Weighted clusters for the spin-1/2 XXZ model on the rhombus-decorated triangular lattice, Δ = 0.5

Spins 1/2 sit on the infinite triangular lattice with every bond replaced by two paths of two bonds. Its 2D cell has seven sites (A, B1 to B6), and B1(1,−1) is B1 shifted by (1,−1) cells. Each cell's twelve bonds are equivalent, with J = 1: A–B1, A–B1(1,−1), A–B2, A–B2(0,−1), A–B3, A–B3(−1,0), A–B4, A–B4(−1,1), A–B5, A–B5(0,1), A–B6, A–B6(1,0).
H = Σ J (SˣᵢSˣⱼ + SʸᵢSʸⱼ + Δ SᶻᵢSᶻⱼ) counts each bond once, with Δ = 0.5 and ħ = 1. Bound the ground-state energy per site, e.

Bounds are rounded outwards (lower ones down, upper ones up). Gaps and percentages come from the printed numbers.

Let t be the mean of ⟨SˣSˣ + SʸSʸ⟩ over the bonds and z that of ⟨SᶻSᶻ⟩ over the bonds. Then e = (12/7)t + (6/7)z. One bond splits by its total Sᶻ, with levels −0.625, 0.375, 0.125. Term by term, e ≥ −(12/7) × 0.625 > −1.0715.

Any state bounds e from above. These repeat a unit along the given cell vectors, perhaps with commuting or disjoint gates on top, so that interval arithmetic can evaluate them on the infinite lattice.
optimized unit | repeated by | e ≤
seven unentangled spins | (1,0) (0,1) | −0.4285
seven spins with 12 commuting gates exp(−iθSᶻSᶻ), one a bond, in local axes | (1,0) (0,1) | −0.4676
one 16-site, one 11-site and one 1-site cluster | (2,−2) (1,1) | −0.4527
one 16-site, one 11-site and one 1-site cluster joined by four 4-site gates | (2,−2) (1,1) | −0.4617

For Anderson's cluster bound, spread one cell's total couplings, 12 for t and 6 for z, over the matching terms in a cluster, to make an operator W. Averaged over its symmetry copies, ⟨W⟩ = 7e in the ground state, so e ≥ λ/7 for its lowest eigenvalue λ. The weights can be tuned, and other terms added with weights that cancel over equivalent places, since neither changes that average. These are six of 50 clusters tried with tuned weights, each the best trade-off of bound and simplicity in its size range, except IV, picked as a weaker contrast:
I, A with four of its twelve neighbours: A, B1, B1(1,−1), B4(−1,1), B4
II, a bond with five of its twelve neighbours: A, B1, B4(−1,1), B2, B3(−1,0), B6, B5(0,1)
III, A with eight of its twelve neighbours: A, B1, B1(1,−1), B4(−1,1), B4, B2, B3(−1,0), B3, B2(0,−1)
IV, a hexagon with three of its 27 neighbours: A, B2, A(0,1), B1(1,0), A(1,0), B3, B4(0,1), B5(0,1), B6(1,0)
V, A with ten of its twelve neighbours: A, B1, B1(1,−1), B4(−1,1), B4, B2, B3(−1,0), B3, B2(0,−1), B5, B6(1,0)
VI, A with its twelve neighbours: A, B1, B2, B3, B4, B5, B6, B2(0,−1), B3(−1,0), B5(0,1), B6(1,0), B1(1,−1), B4(−1,1)

The table has certified lower bounds on e, with the number of free weights in brackets. The gap is from a row's best bound to the best trial state's energy, relative to that energy's magnitude, 0.4676.
cluster | sites | bonds | equal weights | tuned weights | added pair terms | added four-site terms | gap | seconds
I | 5 | 4 | −0.5812 | none free | none free | none free | 24% | <0.1
II | 7 | 6 | −0.5319 | −0.5319 (2) | −0.5319 (4) | −0.5319 (15) | 14% | 0.5
III | 9 | 8 | −0.5067 | −0.5067 (4) | −0.5067 (12) | −0.5067 (95) | 8.4% | 1
IV | 9 | 12 | −0.5593 | none free | none free | none free | 20% | 0.2
V | 11 | 10 | −0.4914 | −0.4914 (12) | −0.4914 (52) | not run | 5.1% | 0.4
VI | 13 | 12 | −0.4812 | none free | none free | not run | 2.9% | 0.4
The 7 sites of II beat the 9 of IV by 0.0274.

Number the sites of VI from 1 to 13. Equal weights put 1 for t on 1–2, 1–3, 1–4, 1–5, 1–6, 1–7, 1–8, 1–9, 1–10, 1–11, 1–12, 1–13; 0.5 for z on 1–2, 1–3, 1–4, 1–5, 1–6, 1–7, 1–8, 1–9, 1–10, 1–11, 1–12, 1–13. For total Sᶻ = 1/2, 3/2, 5/2, 7/2, 9/2, W's lowest levels are −3.3678, −3.3094, −3.1894, −3.0000, −2.7261, and no other sector goes below the least of them. Interval Cholesky factorization proves W ≥ −3.3678, so e ≥ −0.4812.

So −0.4812 ≤ e ≤ −0.4676, which is 0.0391 to 0.0527 below the unentangled state's −0.4285. Quantum Monte Carlo on 1008 sites at temperature 1/40 gives an uncertified −0.4698 ± 0.0001, 84% of the way from the lower bound to the upper.
uncertified mean | optimum of cluster VI | best trial state | difference × coefficient in e
t | −0.2698 | −0.2587 | 0.0190
z | −0.0216 | −0.0281 | −0.0056
The last column adds up to 0.0134, which differs from cluster VI's gap of 0.0136 owing to rounding.

Retuning cluster V, without added terms, at other values of Δ gives these bounds, beside its uncertified means:
Δ | e ≥ | t | z
−0.1 | −0.4653 | −0.27 | −0.02
0.1 | −0.4738 | −0.27 | −0.03
0.3 | −0.4826 | −0.27 | −0.03
0.7 | −0.5005 | −0.27 | −0.03
0.9 | −0.5097 | −0.27 | −0.03
1.3 | −0.6258 | −0.08 | −0.22
Used as a trial state at another Δ, the original ground state has energy e + ((12/7)z)(Δ − 0.5), which can't be below that row's bound. Since e ≤ −0.4676, Δ = 0.9 gives z ≥ (−0.5097 + 0.4676)/(24/35) ≥ −0.062 and Δ = −0.1 gives z ≤ (−0.4653 + 0.4676)/(−36/35) ≤ −0.002.